Three to six bosons with a Gaussian well and Coulomb repulsion in two dimensions: energy bounds

N bosons move in the two-dimensional continuum at zero total momentum, with H = Σpᵢ²/2m + Σv(rᵢⱼ) and
v(r) = −5 exp(−r²) + 0.25/r.
Units are ħ = m = 1. Bound the ground-state energy E for N = 3 to 6, and decide which clusters are stable.

Bounds and ranges are rounded outwards (lower ends down, upper ends up), with pair levels and h's gap to the continuum rounded down, and ⟨h⟩ and its terms up. Percentages come from the printed numbers, and those after ≤ are rounded up.

Pair bounds. E is at least the number of pairs times the lowest level of h = −a∇² + v. Dropping each pair's overall motion gives a = 1/(N − 1); the Hall–Post identity Σ(pᵢ − pⱼ)² = NΣpᵢ² − (Σpᵢ)² drops nothing and gives a = 2/N. From above, exp(−Σrᵢⱼ²/2Ns) gives each pair ⟨h⟩ = a/2s − 5/(1 + 2s) + 0.25 √(π/2)/√s. Percentages are gaps to the best upper bound, relative to its size.

N = 3. With a = 0.5, E ≥ 3 × (−1.7375) = −5.2125 (18%); with a ≈ 0.6667, E ≥ 3 × (−1.4834) = −4.4502 (0.55%, 0.02 s). At s = 0.352, E ≤ 3 × (0.9470 − 2.4061) = −4.3773; a function of Σrᵢⱼ² reaches −4.4148.

N = 4. With a ≈ 0.3333, E ≥ 6 × (−2.0616) = −12.3696 (19%); with a = 0.5, E ≥ 6 × (−1.7375) = −10.4250 (0.47%, 0.01 s). At s = 0.288, E ≤ 6 × (0.8681 − 2.5887) = −10.3236; a function of Σrᵢⱼ² reaches −10.3517.

N = 5. With a = 0.25, E ≥ 10 × (−2.2643) = −22.6430 (18%); with a = 0.4, E ≥ 10 × (−1.9212) = −19.2120 (0.44%, 0.01 s). At s = 0.25, E ≤ 10 × (0.8000 − 2.7066) = −19.0660; a function of Σrᵢⱼ² reaches −19.0865.

N = 6. With a = 0.2, E ≥ 15 × (−2.406) = −36.090 (17%); with a ≈ 0.3333, E ≥ 15 × (−2.062) = −30.930 (0.49%, 0.02 s). At s = 0.225, E ≤ 15 × (0.7408 − 2.7877) = −30.7035; a function of Σrᵢⱼ² reaches −30.7189.

Upper bounds from sums of K Gaussians exp(−Σcᵢⱼrᵢⱼ²), symmetrized as needed:
system | K | E ≤ | gap to the best lower bound | time
N = 3 | 1 | −4.377 | 1.7% | 0.02 s
N = 3 | 4 | −4.426 | 0.55% | 0.1 s
N = 3 | 12 | −4.426 | 0.55% | 0.4 s
N = 3 | 32 | −4.426 | 0.55% | 2.0 s
N = 4 | 1 | −10.32 | 1.0% | 0.01 s
N = 4 | 4 | −10.375 | 0.48% | 0.5 s
N = 4 | 10 | −10.376 | 0.47% | 1.1 s
N = 4 | 24 | −10.376 | 0.47% | 8.3 s
N = 5 | 1 | −19.06 | 0.79% | 0.02 s
N = 5 | 2 | −19.116 | 0.50% | 0.5 s
N = 5 | 6 | −19.127 | 0.44% | 4.8 s
N = 5 | 14 | −19.127 | 0.44% | 29 s
N = 6 | 1 | −30.70 | 0.75% | 0.2 s
N = 6 | 2 | −30.76 | 0.55% | 7.6 s
N = 6 | 4 | −30.77 | 0.52% | 32 s
N = 6 | 7 | −30.78 | 0.49% | 113 s
Temple's inequality is not used, as it needs ⟨H²⟩, which for this potential and these states diverges.

Uncertified moments, in h's lowest level / in the last trial state:
N | ⟨T⟩ | rms r | R: probability of r < R
3 | 2.737 / 2.769 | 0.8751 / 0.8617 | 0.27: 0.099 / 0.099; 0.69: 0.501 / 0.498; 1.6: 0.954 / 0.961
4 | 5.108 / 5.150 | 0.7780 / 0.7684 | 0.25: 0.100 / 0.102; 0.62: 0.495 / 0.491; 1.4: 0.954 / 0.960
5 | 7.944 / 7.961 | 0.7181 / 0.7120 | 0.24: 0.103 / 0.107; 0.58: 0.495 / 0.492; 1.3: 0.958 / 0.962
6 | 11.17 / 11.12 | 0.6765 / 0.6730 | 0.23: 0.103 / 0.108; 0.55: 0.493 / 0.491; 1.2: 0.954 / 0.957
Dividing ⟨h⟩'s excess by h's even-parity gap bounds the chance that a pair is outside that level: (−1.47533 + 1.4834)/1.4833 ≤ 0.55% for N = 3, (−1.72933 + 1.7375)/1.7374 ≤ 0.48% for N = 4, (−1.91270 + 1.9212)/1.9211 ≤ 0.45% for N = 5 and (−2.0520 + 2.062)/2.061 ≤ 0.49% for N = 6.

Results. Two particles have energy in [−1.1025, −1.1024]. For N = 3, −4.4502 ≤ E ≤ −4.426: it is 3.323 to 3.348 below its lowest break-up threshold. For N = 4, −10.4250 ≤ E ≤ −10.376: it is 5.925 to 5.999 below its lowest break-up threshold. For N = 5, −19.2120 ≤ E ≤ −19.127: it is 8.70 to 8.84 below its lowest break-up threshold. For N = 6, −30.930 ≤ E ≤ −30.78: it is 11.56 to 11.81 below its lowest break-up threshold.